Raising a lower bound a few operators at a time: one O–F σ bond and two unpaired electrons of OF⁺ at 1.80 Å, with one electron added

OF⁺, with its nuclei 1.80 Å apart along z. We keep 4 electrons in 4 atom-centred combinations of ROHF/cc-pVTZ orbitals of the triplet, and freeze the other 12. They are 1 = p(O→F), 2 = p(F→O), 3 = px(O), 4 = py(O).

Let a_p and b_p remove an up and a down electron from orbital p, and E_pq = a_p†a_q + b_p†b_q. Then H = Σ h_pq E_pq + ½ Σ (pq|rs) (E_pq E_rs − δ_qr E_ps) is defined by these rounded integrals, with h_pq = h_qp and (pq|rs) = (qp|rs) = (rs|pq). Any others are set to zero. That can drop small repulsion integrals, apart from their mean field, which we add to h. With that and the rounding, this H is only a model of the active space. Energies are in millihartree.
h11 = −3212, h22 = −2025, h33 = −3172, h44 = −3172, h12 = −136
(11|11) = 864, (11|22) = 357, (11|33) = 778, (11|44) = 778, (22|22) = 938, (22|33) = 305, (22|44) = 305, (33|33) = 891, (33|44) = 800, (44|44) = 891
(12|12) = 7, (13|13) = 48, (14|14) = 48, (34|34) = 46
(11|12) = 5, (22|12) = −11, (33|12) = −4, (44|12) = −4

Here we add one electron, and keep the same orbitals and geometry.

E₀ is the lowest energy of this finite-basis H for N↑ = 3 up and N↓ = 2 down electrons. Write u_p = a_p†a_p and d_p = b_p†b_p for the occupations. ⟨H⟩ is linear in the moments, the expectation values of normal-ordered products, which make up the reduced density matrices (RDMs). As H is real, we can take the state to be real, so that a product and its adjoint have the same moment. Minimizing ⟨H⟩ over all values of the moments that meet a chosen set of necessary conditions is a semidefinite program, and gives a lower bound (the variational 2-RDM method, or bootstrap).

The N-representability conditions that we impose are:
- Sum rules: ⟨(N↑ − 3)X⟩ = ⟨(N↓ − 2)X⟩ = 0, where X is 1, a_p†a_q or b_p†b_q.
- Products of occupations have the moments of some probability distribution over determinants. Any other moment has the box bounds ±0.5.
- The square O†O has ⟨O†O⟩ ≥ 0 for every real combination O of the operators in a chosen basis, so that their moment matrix ⟨A†B⟩ is positive semidefinite. It has a block for each way of changing N↑ and N↓: a†a (with b†b and 1), a†b, b†a, aa, ba, bb, a†a†, a†b†, b†b†, a, b, a† and b†. Complete blocks give the P (pair), Q (hole pair) and G (particle–hole) conditions.

This H is small enough to diagonalize, so we do that first. To make a trial state, we take the main kets of the exact lowest state, and optimize and round their amplitudes. This trial state, which we don't normalize, gives an upper bound. In its kets, pq creates the singlet pair a_p†b_q† + a_q†b_p†, pp creates a_p†b_p†, and a lone p creates a_p†.
ψ = 10|12 33 4⟩ + 5|22 33 4⟩ + 3|11 33 4⟩ + 2|14 33 2⟩
Its energy is U ≈ −8915.277, and its correlation energy, counted from the determinant of its most occupied natural orbitals, is 108. The orbitals hold 0.92, 1.08, 2.00 and 1.00 electrons. By the gap we mean U minus the lower bound, and by a gain or loss a rise or fall of the lower bound. We also solve with complete blocks beforehand, and use that bound and E₀ to judge our progress and decide when to stop.

We start with the operators that act only within orbitals {1, 2}:
Block a†a: 1, u1, a1†a2, a2†a1, u2, d1, b1†b2, b2†b1, d2
Block a†b: a1†b1, a1†b2, a2†b1, a2†b2
Block b†a: b1†a1, b1†a2, b2†a1, b2†a2
Block aa: a2a1
Block ba: b1a1, b2a1, b1a2, b2a2
Block bb: b2b1
Block a†a†: a1†a2†
Block a†b†: a1†b1†, a1†b2†, a2†b1†, a2†b2†
Block b†b†: b1†b2†
Block a: a1, a2
Block b: b1, b2
Block a†: a1†, a2†
Block b†: b1†, b2†
The bound is then −9195.4.

At each step we look for single operators or small groups that would rule out the current minimizer, and shortlist them, mainly by cheap estimates that use ψ. We try each candidate by solving again, and keep the one that raises the bound most per operator. Those that we show or work through are picked afterwards: the winner, and a sample that favours large gains and violations. Choices are made before rounding, and ties or very near ties are broken arbitrarily. Gains, losses and computed bounds follow from the rounded gaps, so a very small gain or loss shows as zero. Moments, matrix entries, weights and other diagnostics are each rounded from unrounded values, so they can disagree in the last digits, or show as zero when small. Numbers are computed in floating point unless they are called proved. Proved bounds are rounded outwards, and the windows between them come from the printed numbers, as do percentages. By the minimizer we mean the optimal moments, taken near their analytic centre if they aren't unique.

The dual solution is a certificate: it writes ⟨H⟩ as the bound plus nonnegative terms, such as weighted squares. A term's slack is its value in ψ, so the slacks add up to the gap and show where the bound, or ψ, falls short. In a tight certificate, an operator's square can therefore have a large weight only if the operator nearly annihilates ψ. A certificate's split into squares isn't unique, so squares that we quote in different places can come from different splits. In tables, O combines the new operators, and perhaps some already in the basis, so that its square has a negative average at the minimizer.

Step 1. The gap is 280.1. We try 13 candidates, and show 9.
Terms with most slack, taking at most one from each block: 96(0.5 + ⟨a1†b3†b1a3⟩) has 48; 96(0.5 + ⟨a1†b1†b3a3⟩) has 48.
The off-diagonal moments that lower the minimizer's energy most, relative to ψ, are ⟨a1†b3†b1a3⟩ = −0.5 (0.00 in ψ; coefficient 96 in ⟨H⟩, counting every term with this moment), ⟨a1†b1†b3a3⟩ = −0.5 (0.00 in ψ; coefficient 96 in ⟨H⟩) and ⟨a1†b1†b4a4⟩ = −0.5 (0.00 in ψ; coefficient 96 in ⟨H⟩).
add | O | ⟨O†O⟩ | in ψ | gain
a1†a3, a3†a1, b3†b1 | b3†b1 + 0.9 a3†a1 + 0.5 a1†a3 | −1.1 | 0.11 | 51.7
a3†a1, b3†b1 | a3†a1 + 0.9 b3†b1 | −0.77 | 0 | 36.3
a3†b3 | a3†b3 − 0.8 a1†b1 | −0.63 | 0.20 | 38.0
a4†b4 | a4†b4 − 0.8 a1†b1 | −0.63 | 0.10 | 38.0
b4†a4 | b1†a1 + 0.9 b2†a2 − 0.8 b4†a4 | −0.40 | 0.72 | 0.0
b3a3, b4a4 | b1a1 + 0.7 b3a3 + 0.7 b4a4 | −1.4 | 0.53 | 93.4
a3†b3† | a3†b3† + 0.9 a1†b1† | −0.80 | 0.10 | 46.0
a3†b3†, a4†b4† | a3†b3† + a4†b4† + 0.9 a1†b1† | −2.7 | 0.10 | 139.0
a4†b4† | a4†b4† + 0.9 a1†b1† | −0.80 | 0.10 | 46.0
We keep a3†b3† and a4†b4†. Since a3†b3† puts an electron into the nearly full px(O), it nearly annihilates ψ, and its square averages to about 0 there. The new certificate has a3†b3† in the square of a3†b3† + 0.31 a1†b1† + 0.3 a4†b4†, with weight 155, and its cross terms with a3†b3† supply all of the coefficient 92 of ⟨a3†b3†b4a4⟩ in ⟨H⟩.

Step 2. The gap is 141.1. We try 14 candidates, and show 7.
(a) The minimizer has ⟨a3†b4†b3a4⟩ = −0.5 (0.00 in ψ; coefficient 92 in ⟨H⟩), ⟨u4d3⟩ = 0.49 (0.98 in ψ), ⟨d4⟩ = 0.5 (0.02 in ψ), ⟨u3⟩ = 0.99, ⟨u4⟩ = 0.99, ⟨d3⟩ = 0.5 and ⟨u3d4⟩ = 0.49. For O = a3†b4† + a4†b3†,
⟨O†O⟩ = [1 − ⟨u3⟩ − ⟨d4⟩ + ⟨u3d4⟩] + [1 − ⟨u4⟩ − ⟨d3⟩ + ⟨u4d3⟩] + 2⟨a3†b4†b3a4⟩ = 0.00 + 0.00 − 1.00 = −1.00, against 0 in ψ.
Adding a3†b4† and a4†b3† would constrain ⟨a3†b4†b3a4⟩, whose box-bound term has slack 46. They gain 46.0, though neither helps alone.
(b) The minimizer has ⟨a1†b3†b1a3⟩ = −0.5 (0.00 in ψ; coefficient 96 in ⟨H⟩), ⟨d1⟩ = 0.32, ⟨u1d1⟩ = 0.06 and ⟨u3d3⟩ = 0.5. For O = a3†b3 − 0.8 a1†b1,
⟨O†O⟩ = [⟨d3⟩ − ⟨u3d3⟩] + 0.64[⟨d1⟩ − ⟨u1d1⟩] + 1.6⟨a1†b3†b1a3⟩ = 0.00 + 0.17 − 0.80 = −0.63, against 0.20 in ψ.
Adding a3†b3 would constrain ⟨a1†b3†b1a3⟩, whose box-bound term has slack 48. It gains 38.5.
Gains from other candidates: a4†a1 and b4†b1 → 35.2; a4†a3 and b4†b3 → 20.6; a4†b4 → 38.5; b3a1 and b1a3 → 4.5; b3a1, b1a3 and b2a3 → 4.5.
We keep a3†b3, which flips the spin in px(O). The new certificate has a3†b3 in the square of a3†b3 − 0.65 a1†b1, with weight 74, and its cross terms with a3†b3 supply all of the coefficient 96 of ⟨a1†b3†b1a3⟩ in ⟨H⟩.

Step 3. The gap is 102.6. We try 16 candidates, and show 7.
Slack in each block or other part of the certificate, leaving out any that rounds to zero: box bounds 86, determinants 2, a†b 10, b†a 1, a†b† 3, b†b† 1.
(a) The minimizer has ⟨a3†b4†b3a4⟩ = −0.5 (0.00 in ψ; coefficient 92 in ⟨H⟩), ⟨u4d3⟩ = 0.56 (0.98 in ψ), ⟨d4⟩ = 0.44 (0.02 in ψ), ⟨u3⟩ = 0.87, ⟨u4⟩ = 0.99, ⟨d3⟩ = 0.56 and ⟨u3d4⟩ = 0.43. For O = a4†b3† + 0.9 a3†b4†,
⟨O†O⟩ = [1 − ⟨u4⟩ − ⟨d3⟩ + ⟨u4d3⟩] + 0.81[1 − ⟨u3⟩ − ⟨d4⟩ + ⟨u3d4⟩] + 1.8⟨a3†b4†b3a4⟩ = 0.01 + 0.10 − 0.90 = −0.79, against 0 in ψ.
Adding a3†b4† and a4†b3† would constrain ⟨a3†b4†b3a4⟩, whose box-bound term has slack 46. They gain 41.1, though neither helps alone.
(b) The minimizer has ⟨u4d4⟩ = 0.44 (0.00 in ψ) and ⟨u3d3⟩ = 0.44. For O = a4†b4 − 0.9 a3†b3,
⟨O†O⟩ = [⟨d4⟩ − ⟨u4d4⟩] + 0.81[⟨d3⟩ − ⟨u3d3⟩] + 1.8⟨a3†b4†b3a4⟩ = 0.00 + 0.10 − 0.90 = −0.80, against 0.020 in ψ.
Adding a4†b4 would constrain ⟨a3†b4†b3a4⟩ and ⟨a1†b4†b1a4⟩, whose box-bound terms have slack 46 + 40 = 86. It gains 69.1.
Gains from other candidates: a3†a4 and b3†b4 → 6.7; a4†a1 and b4†b1 → 32.4; b3†a3 → 3.6; b4a1, b1a4 and b2a4 → 3.3; a1†b4† and a4†b1† → 39.0.
We keep a4†b4, which flips the spin in py(O). To see why a4†b4 and a1†b1 go together, note that a4†b4|14 33 2⟩ = a1†b1|12 33 4⟩. These kets have amplitudes 2 and 10 in ψ, so they cancel in a4†b4 − 0.2 a1†b1. Its square averages to 0.00079 in ψ, against 0.020 for a4†b4 alone. The new certificate has a4†b4 in the square of a4†b4 − 0.49 a1†b1 − 0.47 a3†b3, with weight 99, and its cross terms with a4†b4 supply all of the coefficient 96 of ⟨a1†b4†b1a4⟩ in ⟨H⟩.

If a square averages to −v at the minimizer, forcing it up to zero should raise the bound by about kv²/2, where k is its stiffness. A new operator often gains more than that, since it allows other squares too. One extra solve gives the stiffness of every square: 1/k = gᵀ(∇²Φ)⁻¹g, where g is the gradient of that average with respect to the independent moments, and Φ = −μ Σ log det is the interior-point solver's barrier, summed over the blocks and scalar inequalities, at the central path's point with μ = gap/200. These estimates can be a poor guide, so we leave them out at steps where box bounds account for much of the gap.

Step 4. The gap is 33.5. We try 12 candidates, and show 7.
Terms with most slack: the square of a1†b1 − 0.83 a3†b3 − 0.32 a4†b4 − 0.32 a1†b2 + … with weight 68 has 24.
(a) The minimizer has ⟨d3⟩ = 0.5 (1.00 in ψ), ⟨a1†b3†b1a3⟩ = −0.259 (0.00 in ψ; coefficient 96 in ⟨H⟩), ⟨u3⟩ = 0.76, ⟨u1u3⟩ = 0.41 and ⟨d1d3⟩ = 0.365. For O = b1†b3 + 0.7 a1†a3,
⟨O†O⟩ = [⟨d3⟩ − ⟨d1d3⟩] + 0.49[⟨u3⟩ − ⟨u1u3⟩] + 1.4⟨a1†b3†b1a3⟩ = 0.135 + 0.172 − 0.363 = −0.056, against 0.85 in ψ.
Adding a1†a3 and b1†b3 would give the enlarged matrix the lowest eigenvalue −0.039, whose eigenvector's square has stiffness 76, which suggests a gain of 0.1. They gain 0.0.
(b) The minimizer has ⟨u1d1⟩ = 0.45 (0.04 in ψ) and ⟨a1†b3†b1a3⟩ = −0.26 (0.00 in ψ; coefficient 96 in ⟨H⟩). For A = b1†a1, B = b1†a2, C = b3†a3 and D = b2†a1,
⟨A†A⟩ = ⟨u1⟩ − ⟨u1d1⟩ = 0.21
⟨A†B⟩ = ⟨a1†a2⟩ − ⟨d1a1†a2⟩ = 0.10, ⟨B†B⟩ = ⟨u2⟩ − ⟨u2d1⟩ = 0.12
⟨A†C⟩ = −⟨a1†b3†b1a3⟩ = 0.26, ⟨B†C⟩ = −⟨a2†b3†b1a3⟩ = −0.08, ⟨C†C⟩ = ⟨u3⟩ − ⟨u3d3⟩ = 0.50
⟨A†D⟩ = −⟨u1b1†b2⟩ = −0.21, ⟨B†D⟩ = −⟨a1†b1†b2a2⟩ = −0.04, ⟨C†D⟩ = −⟨a1†b3†b2a3⟩ = 0.12, ⟨D†D⟩ = ⟨u1⟩ − ⟨u1d2⟩ = 0.45
So O = A − 0.6B − 0.6C + 0.5D has ⟨O†O⟩ = −0.20, against 0.18 in ψ.
Adding b3†a3 would give eigenvalue −0.12 and stiffness 250, so we expect 1.8. It gains 5.7.
(c) The minimizer has ⟨d1⟩ = 0.731 (0.36 in ψ), ⟨d4⟩ = 0.5 (0.02 in ψ), ⟨u2⟩ = 0.825 (0.46 in ψ), ⟨u4⟩ = 0.762, ⟨u2d4⟩ = 0.413, ⟨u4d1⟩ = 0.520 and ⟨a2†b4†b1a4⟩ = 0.075. For O = a4†b1† − 0.7 a2†b4†,
⟨O†O⟩ = [1 − ⟨u4⟩ − ⟨d1⟩ + ⟨u4d1⟩] + 0.49[1 − ⟨u2⟩ − ⟨d4⟩ + ⟨u2d4⟩] − 1.4⟨a2†b4†b1a4⟩ = 0.027 + 0.043 − 0.105 = −0.035, against 0.24 in ψ.
Adding a2†b4† and a4†b1† would give eigenvalue −0.024 and stiffness 330, so we expect 0.1. They gain 0.0.
Gains from other candidates: a1†a4, b1†b4 and b2†b4 → 0.0; b4†a4 → 5.7; a1†b4† and a4†b1† → 6.7; a1†b4†, a4†b1† and a4†b2† → 6.7.
We keep b3†a3, which flips the spin in px(O). The new certificate has b3†a3 in the square of b1†a2 − 0.62 b1†a1 − 0.33 b2†a1 + 0.32 b3†a3 + …, with weight 59, and its cross terms with b3†a3 supply 24 of the coefficient 96 of ⟨a1†b3†b1a3⟩ in ⟨H⟩.

Step 5. The gap is 27.79. We try 13 candidates, and show 8.
(a) The minimizer has ⟨u4d4⟩ = 0.63 (0.00 in ψ), ⟨a1†b4†b1a4⟩ = −0.28 (−0.08 in ψ; coefficient 96 in ⟨H⟩), ⟨u4⟩ = 0.74 (0.98 in ψ), ⟨u1⟩ = 0.64, ⟨u1d1⟩ = 0.35, ⟨u1d2⟩ = 0.24, ⟨u1b1†b2⟩ = 0.19 and ⟨a1†b4†b2a4⟩ = −0.13. For O = b4†a4 − 0.8 b1†a1 − 0.5 b2†a1,
⟨O†O⟩ = [⟨u4⟩ − ⟨u4d4⟩] + 0.64[⟨u1⟩ − ⟨u1d1⟩] + 0.25[⟨u1⟩ − ⟨u1d2⟩] + 1.6⟨a1†b4†b1a4⟩ + ⟨a1†b4†b2a4⟩ − 0.8⟨u1b1†b2⟩ = 0.11 + 0.19 + 0.10 − 0.45 − 0.13 − 0.15 = −0.33, against 1.0 in ψ.
Adding b4†a4 would give eigenvalue −0.24 and stiffness 320, so we expect 9.2. It gains 12.00.
(b) The minimizer has ⟨d1d4⟩ = 0.56 (0.00 in ψ), ⟨d1⟩ = 0.65 and ⟨u1u4⟩ = 0.38. For O = b4†b1 + 0.7 a4†a1,
⟨O†O⟩ = [⟨d1⟩ − ⟨d1d4⟩] + 0.49[⟨u1⟩ − ⟨u1u4⟩] + 1.4⟨a1†b4†b1a4⟩ = 0.090 + 0.127 − 0.392 = −0.175, against 0.26 in ψ.
Adding a4†a1 and b4†b1 would give eigenvalue −0.11 and stiffness 330, so we expect 2.0. They gain 1.40, though neither helps alone.
(c) The minimizer has ⟨d4⟩ = 0.89 (0.02 in ψ), ⟨u1d4⟩ = 0.53 and ⟨u4d1⟩ = 0.41. For O = a1†b4† + a4†b1†,
⟨O†O⟩ = [1 − ⟨u1⟩ − ⟨d4⟩ + ⟨u1d4⟩] + [1 − ⟨u4⟩ − ⟨d1⟩ + ⟨u4d1⟩] + 2⟨a1†b4†b1a4⟩ = 0.00 + 0.02 − 0.56 = −0.54, against 0.30 in ψ.
Adding a1†b4† and a4†b1† would give eigenvalue −0.26 and stiffness 430, so we expect 15. They gain 7.59, though neither helps alone.
Gains from other candidates: a4†a1, a4†a2 and b4†b2 → 1.09; d3 → 0.00; d4 → 0.00; b3a3 → 0.49; a1†b4†, a4†b1† and a4†b2† → 7.59.
We keep b4†a4, which flips the spin in py(O).

Step 6. The gap is 15.79. We try 14 candidates, and show 5.
Slack by part: a†a 0.6, a†b 3.3, b†a 8.7, ba 0.1, a†b† 3.1.
Terms with most slack: the square of b1†a2 − 0.84 b1†a1 − 0.51 b2†a1 + 0.4 b3†a3 + … with weight 50 has 8.7; the square of a1†b1 − 0.89 a3†b3 + 0.66 a2†b1 + 0.33 a4†b4 + … with weight 63 has 3.3; the square of a3†b3† + a4†b4† + 0.81 a2†b2† + 0.25 a1†b1† + … with weight 91 has 3.1.
Gains from some candidates: a1†a4, b1†b4 and b2†b4 → 0.00; b3a3 and b4a4 → 0.33; b4a4 → 0.13; a1†b3† and a3†b1† → 0.23; a1†b4† and a4†b1† → 0.23.
A larger group can help where its members can't. So when progress is slow, we may also add many of a block's operators at once, and repeatedly drop those that the certificate needs least. Of the groups along the way that are small enough for one step (never over 14) and keep over 15% of the gain that the pruning starts with, we take the one that gains most per operator. Blocks that are hardly violated or lack fewer than four operators are left out. A dash means that the operators added gain too little to be worth pruning, or that pruning left no such group.
block | lowest eigenvalue if complete | missing operators | gain from all | group left by pruning | its gain | per operator
a†a | −0.013 | 24 | 0.06 | – | – | –
a†b | −0.0054 | 10 | 0.98 | a1†b3, a1†b4, a3†b1, a3†b2, a4†b1, a4†b2 | 0.98 | 0.16
ba | −0.0025 | 12 | 0.33 | – | – | –
a†b† | −0.12 | 10 | 12.65 | a1†b3†, a1†b4†, a3†b1†, a3†b4†, a4†b1†, a4†b3† | 10.27 | 1.71
We keep a1†b3†, a1†b4†, a3†b1†, a3†b4†, a4†b1† and a4†b3†.

Step 7. The gap is 5.52. We try 12 candidates, and show 8.
Slack by part: a†a 0.2, a†b 0.1, b†a 0.2, ba 0.1, a†b† 4.9.
Terms with most slack: the square of a3†b3† + a4†b4† + 0.48 a1†b1† − 0.24 a2†b2† + … with weight 91 has 3.1.
add | lowest eigenvector of the enlarged matrix | eigenvalue −v | eigenvector's square in ψ | k | kv²/2 | gain
a1†b4, a4†b2 | a4†b2 + 0.2 a1†b4 | −0.0040 | 0 | 1000 | 0.01 | 0.00
a2†b4, a4†b1, a4†b2 | 0.8 a4†b2 − 0.6 a4†b1 − 0.2 a2†b4 | −0.010 | 0 | 2.3 | <0.01 | 0.00
b3a3 | 0.9 b2a2 − 0.4 b1a2 − 0.2 b2a1 + 0.1 b3a3 + … | −0.0069 | 0.017 | 4400 | 0.10 | 0.53
b3a3, b4a4 | 0.8 b2a2 − 0.4 b1a2 + 0.3 b1a1 − 0.2 b2a1 + … | −0.014 | 0.018 | 6700 | 0.66 | 1.75
a2†b3† | 0.9 a3†b1† + 0.4 a1†b3† + 0.2 a2†b3† | −0.0068 | 0 | 15 | <0.01 | 0.00
a2†b4† | 0.9 a4†b1† + 0.4 a1†b4† + 0.2 a2†b4† | −0.0068 | 0.0062 | 15 | <0.01 | 0.00
a3†b2† | 0.8 a3†b1† + 0.5 a3†b2† + 0.3 a1†b3† | −0.014 | 0 | 3.4 | <0.01 | 0.00
a4†b2† | 0.8 a4†b1† + 0.5 a4†b2† + 0.3 a1†b4† | −0.014 | 0.0063 | 3.4 | <0.01 | 0.00
We keep b3a3 and b4a4. The new certificate has b3a3 in the square of b2a2 − 0.49 b1a2 − 0.19 b2a1 + 0.05 b3a3 + …, with weight 273.

Step 8. The gap is 3.77. We try 6 candidates.
Gains from some candidates: a1†b3, a3†b1 and a3†b2 → 0.00; a2†b3, a3†b1 and a3†b2 → 0.00; a2†b3† → 0.00; a2†b4† → 0.00; a3†b2† → 0.00; a4†b2† → 0.00.
We again try pruning whole blocks.
block | lowest eigenvalue if complete | missing operators | gain from all | group left by pruning | its gain | per operator
a†b | −0.0022 | 10 | 0.68 | a1†b3, a1†b4, a3†b1, a3†b2, a4†b1, a4†b2 | 0.67 | 0.11
a†b† | −0.017 | 4 | 2.26 | a3†b2†, a4†b2† | 2.17 | 1.09
We keep a3†b2† and a4†b2†.

Step 9. The gap is 1.603. We try 8 candidates, and show 6.
Gains from some candidates: a1†b4, a2†b4 and a4†b2 → 0.000; a1†b4, a4†b1 and a4†b2 → 0.000; a1†b4 and a4†b2 → 0.000; a2†b4 and a4†b1 → 0.000; a2†b3† → 0.000; a2†b4† → 0.000.
We again try pruning whole blocks.
block | lowest eigenvalue if complete | missing operators | gain from all | group left by pruning | its gain | per operator
a†a | −0.0012 | 24 | 0.005 | – | – | –
a†b | −0.0024 | 10 | 0.675 | a1†b3, a1†b4, a3†b1, a3†b2, a4†b1, a4†b2 | 0.614 | 0.102
We keep a1†b3, a1†b4, a3†b1, a3†b2, a4†b1 and a4†b2.

With 22 operators added, the bound is −8916.266 and the gap is 0.989. We stop here, because little is left to gain in this way.

To judge what completing one block would gain, we can add up kv²/2 over the negative eigenvectors that it would have at the last minimizer:
block | lowest eigenvalue | Σ kv²/2 | gain
a†a | −0.00069 | <0.001 | 0.002
a†b | −0.00077 | <0.001 | 0.061
b†a | 0.010 | 0 | 0.000
aa | 0.027 | 0 | 0.000
ba | 0 | 0 | 0.000
bb | 0.0001 | 0 | 0.000
a†a† | 0 | 0 | 0.000
a†b† | −0.00062 | <0.001 | 0.028
b†b† | 0.0001 | 0 | 0.000
Completing every block, which gives all of P, Q and G, would leave a gap of 0.926. Adding the T1 and T2 conditions as well, ⟨O†O + OO†⟩ ≥ 0 for every cubic O, would leave 0.828.

Call an orbital full if it holds over 1.5 electrons in ψ, empty if under 0.5, and otherwise half-full. This is what the bound loses when a whole class of operators is taken out of the basis, leaving aside the constant and any linear operators:
takes electrons from | puts them into | operators | loss
half-full | half-full | 21 | 8.09
full | half-full | 1 | 0.614
half-full | full | 2 | 0.614
full | full | 2 | 1.701
half-full, half-full | – | 7 | 0.000
full, full | – | 1 | 0.000
– | half-full, half-full | 10 | 63.0
– | full, half-full | 5 | 11.77
– | full, full | 1 | 45.5

For a proof in whole numbers, we take the conditions that we chose, and leave out operators or split blocks wherever that loses little. We then search for whole numbers near their sum-of-squares certificate for 10⟨H⟩, by lattice reduction and simulated annealing. Each Gram matrix Z below is given by its lower triangle. It is positive semidefinite, since in Gaussian elimination every pivot is positive, and so Σ Z_AB ⟨A†B⟩ ≥ 0.

a1†b2: 4074
a2†b2: 1500 728
a1†b1: −766 −31 503
a4†b4: 203 0 −146 46
a3†b3: 202 0 −145 44 44
Pivots: 4074, 176, 0.35, 0.89, 0.80

a3†b2: 3121
a3†b1: −816 225
a1†b3: 201 −53 13
Pivots: 3121, 12, 0.04

a4†b2: 3125
a4†b1: −815 225
a1†b4: 201 −53 13
Pivots: 3125, 12, 0.04

a2†b2†: 8092
a1†b1†: 70 1447
a3†b3†: 0 427 1420
a4†b4†: 0 427 460 1420
a1†b2†: 1430 824 201 201 1048
a2†b1†: 1430 90 0 0 39 455
Pivots: 8092, 1446, 1294, 1208, 338, 0.02

a3†b1†: 1135
a3†b2†: 684 413
a1†b3†: 335 202 99
Pivots: 1135, 0.79, 0.11

a4†b1†: 1128
a4†b2†: 685 417
a1†b4†: 334 203 99
Pivots: 1128, 1.0, 0.07

a3†b4†: 510
a4†b3†: 504 505
Pivots: 510, 6.9

Sum rules: (N↑ − 3)(−80 a1†a2 − 3080 b1†b2) + (N↓ − 2)(−80 a1†a2 − 80 b1†b2)
Subtract the averages of all these from 10⟨H⟩. For example, these coefficients of 10⟨H⟩ split as follows:
⟨a1†a2⟩: −2720 = −3040 (a†b†) + 320 (sum rules)
⟨b1†b2⟩: −2720 = −4794 (a†b) − 7246 (a†b†) + 9320 (sum rules)
⟨u3a1†a2⟩: −80 = −80 (sum rules)
⟨u4a1†a2⟩: −80 = −80 (sum rules)
⟨a1†b2†b1a2⟩: 140 = 62 (a†b) + 78 (a†b†)
⟨d2a1†a2⟩: −220 = −3000 (a†b) + 2860 (a†b†) − 80 (sum rules)
⟨d3a1†a2⟩: −80 = −80 (sum rules)
⟨a1†b4†b1a4⟩: 960 = 292 (a†b) + 668 (a†b†)
⟨u2b1†b2⟩: −220 = 2860 (a†b†) − 3080 (sum rules)
The part of the remainder that has only occupations is −18188 − 29427⟨u1⟩ − 11703⟨u2⟩ − 28242⟨u3⟩ − 28250⟨u4⟩ − 28908⟨d1⟩ − 21328⟨d2⟩ − 29753⟨d3⟩ − 29750⟨d4⟩ + 3500⟨u1u2⟩ + 7300⟨u1u3⟩ + 7300⟨u1u4⟩ + 7696⟨u1d1⟩ + 6596⟨u1d2⟩ + 7694⟨u1d3⟩ + 7694⟨u1d4⟩ + 3050⟨u2u3⟩ + 3050⟨u2u4⟩ + 3115⟨u2d1⟩ + 2016⟨u2d2⟩ + 3050⟨u2d3⟩ + 3050⟨u2d4⟩ + 7540⟨u3u4⟩ + 6870⟨u3d1⟩ + 5758⟨u3d2⟩ + 7534⟨u3d3⟩ + 7490⟨u3d4⟩ + 6877⟨u4d1⟩ + 5758⟨u4d2⟩ + 7495⟨u4d3⟩ + 7536⟨u4d4⟩ + 3500⟨d1d2⟩ + 7300⟨d1d3⟩ + 7300⟨d1d4⟩ + 3050⟨d2d3⟩ + 3050⟨d2d4⟩ + 7540⟨d3d4⟩.
Its lowest values on determinants are −89163 on u2u3u4d1d3, −89163 on u1u3u4d2d3, −89163 on u2u3u4d2d3, −89163 on u2u3u4d1d4, −89163 on u1u3u4d2d4 and −89163 on u2u3u4d2d4.
Every other moment cancels.
So E₀ ≥ −89163/10. The computed bound was −8916.266, so this shorter proof gives up 0.034.

With the trial state, we have proved −8916.300 ≤ E₀ ≤ −8915.277, a window of 1.023, or 0.95% of ψ's correlation energy. Our earlier diagonalization gave E₀ ≈ −8916.020, so the lower bound is off by 0.280 and the upper by 0.743.